Casimir bounds for spins 1/2 on a polyhedron of 10 triangles and 3 quadrilaterals

All 10 sites have spin s = 1/2. H = Σ J Sᵢ·Sⱼ over 21 bonds:
J = 1 on the path 1–2–…–10, 1–5, 1–8, 2–5, 2–9, 3–7, 3–9, 4–7, 5–7, 5–8, 6–8, 7–10, 8–10
Bound E₀, the lowest of its 1024 energies, by splitting H into solvable pieces.

Bounds are rounded outwards (lower ones down, upper ones up). Gaps, the slack and its shares come from the printed numbers.

If H is a sum of pieces, E₀ is at least the sum of their lowest eigenvalues. S(A) sums the spins on the sites A, so S(A)² = Σ s(s+1) + 2Σ Sᵢ·Sⱼ. Two such spins of sizes a and b, coupled to c (written a ⊗ b → c), have S(A)·S(B) = [c(c+1) − a(a+1) − b(b+1)]/2. Images are under the 3 symmetries generated by (1 4 10)(2 3 9)(5 7 8).

Minimizing each bond, E₀ ≥ −21×(1/2)×(1/2 + 1) = −15.75. That would need S₅·S(1,2,4,6,7,8) = −6×0.75 = −4.5, below its minimum −2.

A star is a site with some of its neighbours. A linear program shares the couplings among stars:
  0.5 S₅·S(1,2,4,6,7,8) ≥ −0.5×(1/2)×(3 + 1) = −1; likewise S₇·S(3,4,5,6,8,10) and S₈·S(1,5,6,7,9,10)
  0.5 S₂·S(1,3,5,9) ≥ −0.5×(1/2)×(2 + 1) = −0.75; likewise S₃·S(2,4,7,9) and S₉·S(2,3,8,10)
  0.5 S₁·S(2,5,8) ≥ −0.5×(1/2)×(3/2 + 1) = −0.625; likewise S₄·S(3,5,7) and S₁₀·S(7,8,9)
  0.5 S₆·S(5,7,8) ≥ −0.5×(1/2)×(3/2 + 1) = −0.625
Pairs in several pieces get their full J: 2×0.5 = 1 on 1–2, 1–5, 1–8, 2–3, 2–5, 5–6, 5–7 (and pairs equivalent by symmetry). So E₀ ≥ −3×1 − 3×0.75 − 3×0.625 − 0.625 = −7.75. No weights do better: ⟨Sᵢ·Sⱼ⟩ = −7/12 on 1–2, 3–4, 9–10; −0.25 on 1–5, 2–3, 2–9, 3–9, 4–7, 5–7, 5–8, 7–8, 8–10; −5/12 on 1–8, 2–5, 3–7, 4–5, 5–6, 6–7, 6–8, 7–10, 8–9 obeys all such inequalities at this energy. But it makes S(1,2,5)² = 2.25 + 2×(−7/12 − 0.25 − 5/12) = −0.25, below its minimum 0.75.

Adding triangles and tetrahedra:
  (1/3) S₅·S(2,4,6) ≥ −(1/3)×(1/2)×(3/2 + 1) = −5/12; likewise S₇·S(3,6,10) and S₈·S(1,6,9)
  (1/3) S(5,6,7,8)² ≥ 0
  (1/3) S₁·S(2,8) ≥ −(1/3)×(1/2)×(1 + 1) = −1/3; likewise S₄·S(3,5) and S₁₀·S(7,9)
  (1/3) S(1,2,5)² ≥ (1/3)×(1/2)×(3/2) = 1/4; likewise S(3,4,7)² and S(8,9,10)²
  (1/6) S(1,5,8)² ≥ (1/6)×(1/2)×(3/2) = 1/8; likewise S(4,5,7)² and S(7,8,10)²
  (1/2) S(2,3,9)² ≥ (1/2)×(1/2)×(3/2) = 3/8
Pairs in several pieces get their full J: 2/3 + 1/3 = 1 on 1–2, 1–5, 2–5, 5–6, 5–7; 3×1/3 = 1 on 1–8 (and pairs equivalent by symmetry). Subtract the squares' s(s+1) terms, (22/3)×(3/4) = 11/2. So E₀ ≥ −3×5/12 − 3×1/3 + 3×1/4 + 3×1/8 + 3/8 − 11/2 = −25/4. Bicliques such as S(2,8)·S(1,5,9) gain nothing.

Any state's mean energy bounds E₀ from above. A collinear state with 2, 4, 7, 8 down frustrates 1–5, 3–9, 4–7, 5–6, 7–8, 9–10 and gives −15×0.25 + 6×0.25 = −2.25. In a coupled state Sᵢ acts as gᵢS(A) (projection theorem), with g = 1 at first. Joining A to B adds the energy K times the product S(A)·S(B), where K = Σ J gᵢgⱼ over the bonds between them:
  Align S(1,9) to 1: g = 1/2.
  Align S(3,5) to 1: g = 1/2.
  S(3,5) with S₄, 1 ⊗ 1/2 → 1/2: product (0.75 − 2 − 0.75)/2 = −1, K = 2×1×(1/2) = 1, energy −1; g scales by (2 − 1)/0.75 = 4/3 and −1/3.
  S(1,9) with S₂, 1 ⊗ 1/2 → 1/2: product (0.75 − 2 − 0.75)/2 = −1, K = 2×1×(1/2) = 1, energy −1; g scales by (2 − 1)/0.75 = 4/3 and −1/3.
  S(1,2,9) with S₇, 1/2 ⊗ 1/2 → 1: product (2 − 0.75 − 0.75)/2 = 0.25, K = 0, energy 0; g scales by 1/2 and 1/2.
  S(3,4,5) with S₈, 1/2 ⊗ 1/2 → 1: product (2 − 0.75 − 0.75)/2 = 0.25, K = 1×(2/3) = 2/3, energy 1/6; g scales by 1/2 and 1/2.
  S(3,4,5,8) with S₆, 1 ⊗ 1/2 → 1/2: product (0.75 − 2 − 0.75)/2 = −1, K = 1×(1/3) + 1×(1/2) = 5/6, energy −5/6; g scales by (2 − 1)/0.75 = 4/3 and −1/3.
  S(1,2,7,9) with S(3,4,5,6,8), 1 ⊗ 1/2 → 1/2: product (0.75 − 2 − 0.75)/2 = −1, K = 2×1×(1/3)×(4/9) + 2×1×(1/3)×(2/3) + 2×1×(−1/6)×(4/9) + 2×1×(4/9)×(1/2) + 1×(−2/9)×(1/2) + 1×(−1/3)×(1/2) + 1×(1/2)×(2/3) = 59/54, energy −59/54; g scales by (2 − 1)/0.75 = 4/3 and −1/3.
  S(1…9) with S₁₀, 1/2 ⊗ 1/2 → 0: product (0 − 0.75 − 0.75)/2 = −0.75, K = 1×(2/3) + 1×(−2/9) + 1×(4/9) = 8/9, energy −2/3.
So E₀ ≤ −2×1 + 1/6 − 5/6 − 59/54 − 2/3 = −239/54, with S = 0.

method | certified E₀ | relative gap to −4.6987
21 bonds | ≥ −15.7500 | 235%
+ 220 stars | ≥ −7.7500 | 65%
+ 12 triangles and tetrahedra | ≥ −6.2500 | 33%
+ 24 bicliques | ≥ −6.2500 | 33%
+ mixtures of S(A)², S(B)², S(A)·S(B) (0.2 s) | ≥ −5.2976 | 13%
SDP, ⟨O†O⟩ ≥ 0 for O linear in the spins (15 moments, <0.1 s) | ≥ −7.9681 | 70%
SDP, O quadratic (225 moments, 0.1 s) | ≥ −4.9475 | 5.3%
collinear | ≤ −2.2500 | 52%
coupled | ≤ −4.4259 | 5.8%
diagonalization (blocks ≤ 90, <0.1 s) | −4.6988 to −4.6987 | 0

Uncertified ⟨Sᵢ·Sⱼ⟩, averaged over images, in one of the degenerate ground states (coupled state in brackets): −0.484 (−0.444) on 1–2, 0.013 (0.043) on 1–5, −0.433 (−0.407) on 1–8, −0.187 (−0.191) on 2–3, −0.149 (−0.123) on 2–5, −0.263 (−0.222) on 5–6, −0.062 (−0.130) on 5–7. The last split's slack, −4.6987 + 6.25 = 1.5513, divides among its pieces by how far their means in that state (from unrounded correlations) exceed their minima:
piece | mean | minimum | share with images
(1/3) S₅·S(2,4,6) | −0.282 | −5/12 | 26%
(1/3) S(5,6,7,8)² | 0.35 | 0 | 23%
(1/6) S(1,5,8)² | 0.214 | 0.125 | 17%
(1/3) S(1,2,5)² | 0.337 | 0.25 | 17%
0.5 S(2,3,9)² | 0.56 | 0.375 | 12%
(1/3) S₁·S(2,8) | −0.306 | −1/3 | 5%

Diagonalization finds S = 0 for the ground state. It puts other total spins, led by 1, above −4.5045, so at least 0.1942 higher.